The curvature of the energy in N for the Bose–Hubbard model on a ring of seven sites

The bonds ⟨ij⟩ are 1–2, 1–7, 2–3, 3–4, 4–5, 5–6, 6–7. N bosons have H = −Σ t(bᵢ†bⱼ + bⱼ†bᵢ) + Σ U nᵢ(nᵢ − 1)/2. With E(N) the lowest eigenvalue, is G = E(N + 1) + E(N − 1) − 2E(N) positive?
  (a) N = 2; t = 1; U = −1
  (b) N = 2; t = 1; U = 1

Bounds are rounded outwards (lower ones down, upper ones up). Percentages come from the rounded numbers as printed.

(a) Take N = 1. Use the symmetric wavefunction ψ of the N positions, labelled by the sites' occupations. A hop from a site with n bosons then carries a factor n. No off-diagonal element is positive, so by Perron–Frobenius some ground state is nonnegative and has every symmetry. Up to the site permutations (1 2 3 4 5 6 7) and (1 2)(3 7)(4 6), the amplitudes (with their weights) are ψ₁ on 1000000 (7). The weight w counts the configurations that share an amplitude, times N!/Π nᵢ!. H is symmetric for the squared norm Σ wψ², and ⟨H⟩ = Σ wψ(Hψ)/Σ wψ². On the amplitudes, H acts as
  (Hψ)₁ = −2ψ₁
So E(1) = −2.

Take N = 2. The amplitudes (with their weights) are ψ₁ on 2000000 (7), ψ₂ on 1100000 (14), ψ₃ on 1010000 (14), ψ₄ on 1001000 (14). Now
  (Hψ)₁ = −ψ₁ − 4ψ₂
  (Hψ)₂ = −2ψ₁ − 2ψ₃
  (Hψ)₃ = −2ψ₂ − 2ψ₄
  (Hψ)₄ = −2ψ₃ − 2ψ₄
For any positive ψ, the lowest level is a weighted average of the entry-by-entry ratios Hψ/ψ, as the overlap of ψ with that nonnegative ground state shows. So the least ratio is a lower bound (Barta), while ⟨H⟩ is an upper bound. ψ = (35, 28, 24, 22) gives Hψ = (−147, −118, −100, −92), with ratios of about −4.2, −4.21, −4.17, −4.18. The least gives E(2) ≥ −59/14 ≥ −4.2143, and ⟨H⟩ = (−36015 − 46256 − 33600 − 28336)/(8575 + 10976 + 8064 + 6776) ≤ −4.1931.

Take N = 3. The amplitudes (with their weights) are ψ₁ on 3000000 (7), ψ₂ on 2100000 (42), ψ₃ on 2010000 (42), ψ₄ on 2001000 (42), ψ₅ on 1110000 (42), ψ₆ on 1101000 (84), ψ₇ on 1100100 (42), ψ₈ on 1010100 (42). Now
  (Hψ)₁ = −3ψ₁ − 6ψ₂
  (Hψ)₂ = −ψ₁ − 3ψ₂ − ψ₃ − 2ψ₅
  (Hψ)₃ = −ψ₂ − ψ₃ − ψ₄ − 2ψ₅ − 2ψ₆
  (Hψ)₄ = −ψ₃ − 2ψ₄ − 2ψ₆ − 2ψ₇
  (Hψ)₅ = −2ψ₂ − 2ψ₃ − 2ψ₆
  (Hψ)₆ = −ψ₃ − ψ₄ − ψ₅ − ψ₆ − ψ₇ − ψ₈
  (Hψ)₇ = −2ψ₄ − 2ψ₆ − 2ψ₈
  (Hψ)₈ = −2ψ₆ − 2ψ₇ − 2ψ₈
ψ = (39, 24, 17, 14, 16, 12, 11, 10) gives Hψ = (−261, −160, −111, −91, −106, −80, −72, −66), with ratios of about −6.69, −6.67, −6.53, −6.5, −6.625, −6.67, −6.55, −6.6. The least gives E(3) ≥ −87/13 ≥ −6.6924, and ⟨H⟩ = (−71253 − 161280 − 79254 − 53508 − 71232 − 80640 − 33264 − 27720)/(10647 + 24192 + 12138 + 8232 + 10752 + 12096 + 5082 + 4200) ≤ −6.6196.

Hence G ≥ −6.6924 − 2 − 2·(−4.1931) = −0.3062 and G ≤ −6.6196 − 2 − 2·(−4.2143) = −0.191, a range of 49% of the uncertified numerical value −0.235. So G < 0, and N = 2 minimizes E − μN at no chemical potential μ.

(b) Take N = 1. Up to the site permutations (1 2 3 4 5 6 7) and (1 2)(3 7)(4 6), the amplitudes (with their weights) are ψ₁ on 1000000 (7). Now
  (Hψ)₁ = −2ψ₁
So E(1) = −2.

Take N = 2. The amplitudes (with their weights) are ψ₁ on 2000000 (7), ψ₂ on 1100000 (14), ψ₃ on 1010000 (14), ψ₄ on 1001000 (14). Now
  (Hψ)₁ = ψ₁ − 4ψ₂
  (Hψ)₂ = −2ψ₁ − 2ψ₃
  (Hψ)₃ = −2ψ₂ − 2ψ₄
  (Hψ)₄ = −2ψ₃ − 2ψ₄
ψ = (27, 33, 37, 39) gives Hψ = (−105, −128, −144, −152), with ratios of about −3.89, −3.88, −3.89, −3.90. The least gives E(2) ≥ −152/39 ≥ −3.8975, and ⟨H⟩ = (−19845 − 59136 − 74592 − 82992)/(5103 + 15246 + 19166 + 21294) ≤ −3.8902.

Take N = 3. The amplitudes (with their weights) are ψ₁ on 3000000 (7), ψ₂ on 2100000 (42), ψ₃ on 2010000 (42), ψ₄ on 2001000 (42), ψ₅ on 1110000 (42), ψ₆ on 1101000 (84), ψ₇ on 1100100 (42), ψ₈ on 1010100 (42). Now
  (Hψ)₁ = 3ψ₁ − 6ψ₂
  (Hψ)₂ = −ψ₁ − ψ₂ − ψ₃ − 2ψ₅
  (Hψ)₃ = −ψ₂ + ψ₃ − ψ₄ − 2ψ₅ − 2ψ₆
  (Hψ)₄ = −ψ₃ − 2ψ₆ − 2ψ₇
  (Hψ)₅ = −2ψ₂ − 2ψ₃ − 2ψ₆
  (Hψ)₆ = −ψ₃ − ψ₄ − ψ₅ − ψ₆ − ψ₇ − ψ₈
  (Hψ)₇ = −2ψ₄ − 2ψ₆ − 2ψ₈
  (Hψ)₈ = −2ψ₆ − 2ψ₇ − 2ψ₈
ψ = (14, 20, 25, 28, 27, 32, 34, 36) gives Hψ = (−78, −113, −141, −157, −154, −182, −192, −204), with ratios of about −5.57, −5.65, −5.64, −5.61, −5.70, −5.69, −5.65, −5.67. The least gives E(3) ≥ −154/27 ≥ −5.7038, and ⟨H⟩ = (−7644 − 94920 − 148050 − 184632 − 174636 − 489216 − 274176 − 308448)/(1372 + 16800 + 26250 + 32928 + 30618 + 86016 + 48552 + 54432) ≤ −5.6629.

Hence G ≥ −5.7038 − 2 − 2·(−3.8902) = 0.0766 and G ≤ −5.6629 − 2 − 2·(−3.8975) = 0.1321, a range of 47% of the numerical value 0.118. So G > 0, and at any chemical potential μ strictly between −1.8902 and −1.8136, E − μN is lower at N = 2 than at 1 or 3.